Five s and d bosons between the U(5), O(6) and SU(3) limits: the lowest L = 4 level

In the interacting boson model of a nucleus, five bosons occupy one s and five d states. With n_d the number of d bosons, d̃_m = (−1)^m d_(−m) and T_k = [d† × d̃] coupled to rank k,
H = 25 n_d − Q·Q, Q = d†s + s†d̃ − 0.8 (√7/2) T₂,
in units of the quadrupole strength. Bound E, the lowest energy with angular momentum L = 4.

After allowing for any numerical error, bounds are rounded outwards (lower ones down, upper ones up), and gaps come from the printed numbers. In the pair matrices, diagonal elements are rounded down, and the others away from zero.

Q = 0.2 Q′ + 0.8 Q″ mixes generators of O(6) and SU(3), so Q·Q = 0.2 Q′·Q′ + 0.8 Q″·Q″ − 0.28 T₂·T₂. In the labels σ of O(6) and τ of O(5), Q′·Q′ = σ(σ + 4) − τ(τ + 3), while Q″·Q″ = C/2 − 3L(L + 1)/8 with the SU(3) Casimir C = λ² + μ² + λμ + 3λ + 3μ, and T₂·T₂ = [4n_d(n_d + 5) − 4τ(τ + 3) + L(L + 1)]/14. So at L = 4, H = f − 0.2 σ(σ + 4) − 0.4 C, with f = 25.4 n_d + 0.08 n_d² + 0.12 τ(τ + 3) + 6.4, and E is at least the sum of the parts' minima. This L allows τ = 2, 3, 4, 5 with n_d = τ, τ + 2, …, and f is least at n_d = 2, τ = 2. With σ ≤ 5 and C ≤ 10·13 (at λ = 10, μ = 0), E ≥ 58.72 − 9 − 52 ≥ −2.28. The first two parts both conserve τ, and together are tridiagonal in n_d, since σ(σ + 4) = 5·9 − P†P with P = d̃·d̃ − s². At τ = 2 the diagonal is (50.92, 105.08) and the off-diagonal −0.2·(√108), with no eigenvalue below 50.84. Next, τ = 3 has none below 76.84, τ = 4 none below 103.64 and τ = 5 none below 131.20. So E ≥ 50.84 − 52 ≥ −1.16.

H is also a sum over 10 pairs, once one-body terms are shared among 4 partners. On the pair states (s², d²) of spin 0, (sd, d²) of spin 2 and d² of spin 4, the pair Hamiltonian, rounded so that its lowest eigenvalues can only fall, is [−2.5, −4.4722; −4.4722, 9.2], [2.47, 2.9934; 2.9934, 11.92] and 10.8, with lowest eigenvalues ≥ −4.0137, 1.6016 and 10.8. So E ≥ 10·(−4.0137) ≥ −40.14. Fixing ⟨L·L⟩ = 20 gives −7.62.

Squares of one-body operators can't be negative, so they can be subtracted from H first, as can any multiple of L·L − 20, which vanishes in this sector. The best choice, rounded, is O₁†·O₁ + 1.19 (L·L − 20), with O₁ = −0.3 d†s + 1.3 s†d̃. The pair matrices become [−0.345, −2.7281; −2.7281, 21.445], [0.75, 2.9934; 2.9934, 17.025] and −0.755, with lowest eigenvalues ≥ −0.6814, 0.2168 and −0.755. So E ≥ 10·(−0.755) ≥ −7.55. Unrounded, the bound is −6.96. Reoptimized, it falls to −7.62 without the squares of rank 2, while any other one kind can be left out to these digits.

The lowest L = 4 states of the three symmetry limits, and diagonalization (16 states), give upper bounds. The relaxations' moments are uncertified.
source | bound on E | ⟨n_d⟩ | ⟨n_d²⟩ | ⟨Q·Q⟩
U(5) vibrator | ≤ 18.13 | 2.00 | 4.00 | 31.88
O(6) γ-soft rotor | ≤ 22.87 | 2.50 | 7.00 | 39.64
SU(3) rotor | ≤ 33.11 | 3.33 | 12.06 | 50.23
diagonalization | ≤ 12.77 | 2.19 | 5.03 | 41.91
with squares (30 ms) | ≥ −6.96 | 1.03 | 5.13 | 32.59
pairs and L·L (20 ms) | ≥ −7.62 | 1.15 | 5.75 | 36.37
So −1.16 ≤ E ≤ 12.77, with the lower bound from the tridiagonal matrices. Relative to the quadrupole energy 41.91, the gaps are 36% for the separate Casimirs, 33% for the tridiagonal bound, 49% for pairs with ⟨L·L⟩ fixed and 47% with squares. Those last two fix only the mean of L·L, and mixing 2/11 of the true L = 10 level into the L = 0 one meets that at the energy (2/11)·108.00 + (9/11)·(−29.74) ≈ −4.70, which no positivity condition could exclude.

Two lower bounds and the upper bound, for even L up to 8:
L | tridiagonal | with squares | E ≤
0 | −57.16 | −29.86 | −29.74
2 | −30.85 | −23.05 | −10.55
4 | −1.16 | −6.96 | 12.77
6 | 31.88 | 20.64 | 40.39
8 | 68.28 | 59.18 | 72.18
E(2) − E(0) lies between 6.69 and 19.31, and the ratio [E(4) − E(0)]/[E(2) − E(0)] between 1.48 and 6.36.